The spin of four strongly repelling electrons on an eight-dot piece of the triangular lattice

The dots, with one orbital each, lie on a triangular grid:

 1   2       3   4
   5   6   7   8

The 11 nearest-neighbour bonds are 1–2, 3–4, 5–6–7–8, 1–5, 2–5, 2–6, 3–7, 3–8 and 4–8. The Hamiltonian is H = −t Σ hᵢⱼ + U Σ nᵢ↑nᵢ↓, where hᵢⱼ = Σσ (c†ᵢσ cⱼσ + h.c.) hops along a bond. Here t = −1, so energies are in units of |t|.

This finite Hubbard model holds four electrons, and E(S) is its lowest energy with total spin S. Which spin does the ground state have at large U, and from which U on can that be proved?

Each U that suffices for the proof is rounded up, and any U up to which a trial state wins is rounded down. Ratios come from the printed numbers.

The one-electron levels are −2, −1.3429, −1 (twice), −0.4142, 0.5293, 2.4142 and 2.8136. The fully polarized state fills the lowest four, for an energy of −5.3429 at any U. Let T be the hopping, P project on states with no doubly occupied dot, and Q = 1 − P. At U = ∞ only PTP is left.

S | multiplets in P | in Q | lowest of T | lowest of PTP
0 | 140 | 196 | −6.6858 | −5.32368
1 | 210 | 168 | −6.3429 | −5.33030
2 | 70 | 0 | −5.3429 | −5.34292

The quintet wins at U = ∞, and since that state feels no repulsion, its energy E* ≈ −5.34292 is an upper bound at every U. For another spin, let γ be the height of PTP above E*, and κ the depth of T below E*, so that Q(H − E*)Q ≥ U − κ. With B = QTP, the Schur complement shows that this spin lies above E* once U > κ + ‖B(PTP − E*)⁻¹B†‖, and more crudely once U > κ + ‖B‖²/γ. For S = 0 the crude value is about 1.3429 + 21.63/0.01924. Keeping all of QHQ gives the exact U at which the spin passes E*. Each value is rounded up and verified (0.2 s in all), and covers every larger U.

S | κ | γ | ‖B‖² | U that suffices: crude | with the resolvent | with all of QHQ
0 | 1.3429 | 0.01924 | 21.63 | 1126 | 52.4 | 47.7
1 | 1.0000 | 0.01262 | 12.57 | 998 | 52.1 | 47.7

So the ground state is a quintet for every U ≥ 47.7. The crude test asks for 24 times that, and the resolvent for 1.10 times. A trial state with S = 0 beats E* at U = 47.6 and below. Uncertified values of E(S) − E*, for the spins that depend on U, are:

U | S = 0 | S = 1
1 | −0.901 | −0.696
2 | −0.617 | −0.496
5 | −0.192 | −0.212
10 | −0.066 | −0.058
20 | −0.025 | −0.017
50 | 0.001 | 0.001
100 | 0.010 | 0.007

Other electron numbers N < 8 go the same way. Near ties at U = ∞ are left undecided.

N | E* | other S | κ | γ | ‖B‖² | U with the resolvent | with all of QHQ
2 | −3.4103 (S = 0) | 1 | −0.0674 | 0.0674 | 0.00 | 0 | 0
3 | −4.3634 (S = 1/2) | 3/2 | −0.0205 | 0.0205 | 0.00 | 0 | 0
5 | −5.7571 (S = 5/2) | 1/2 | 1.9287 | 0.0728 | 22.59 | 23.8 | 19.5
5 | the same | 3/2 | 1.5858 | 0.0352 | 12.53 | 23.7 | 19.7
6 | −5.228 (S = 0, 1, 2 or 3, within 0.01) | – | – | – | – | – | –
7 | −2.814 (S = 1/2, 3/2, 5/2 or 7/2, within 0.01) | – | – | – | – | – | –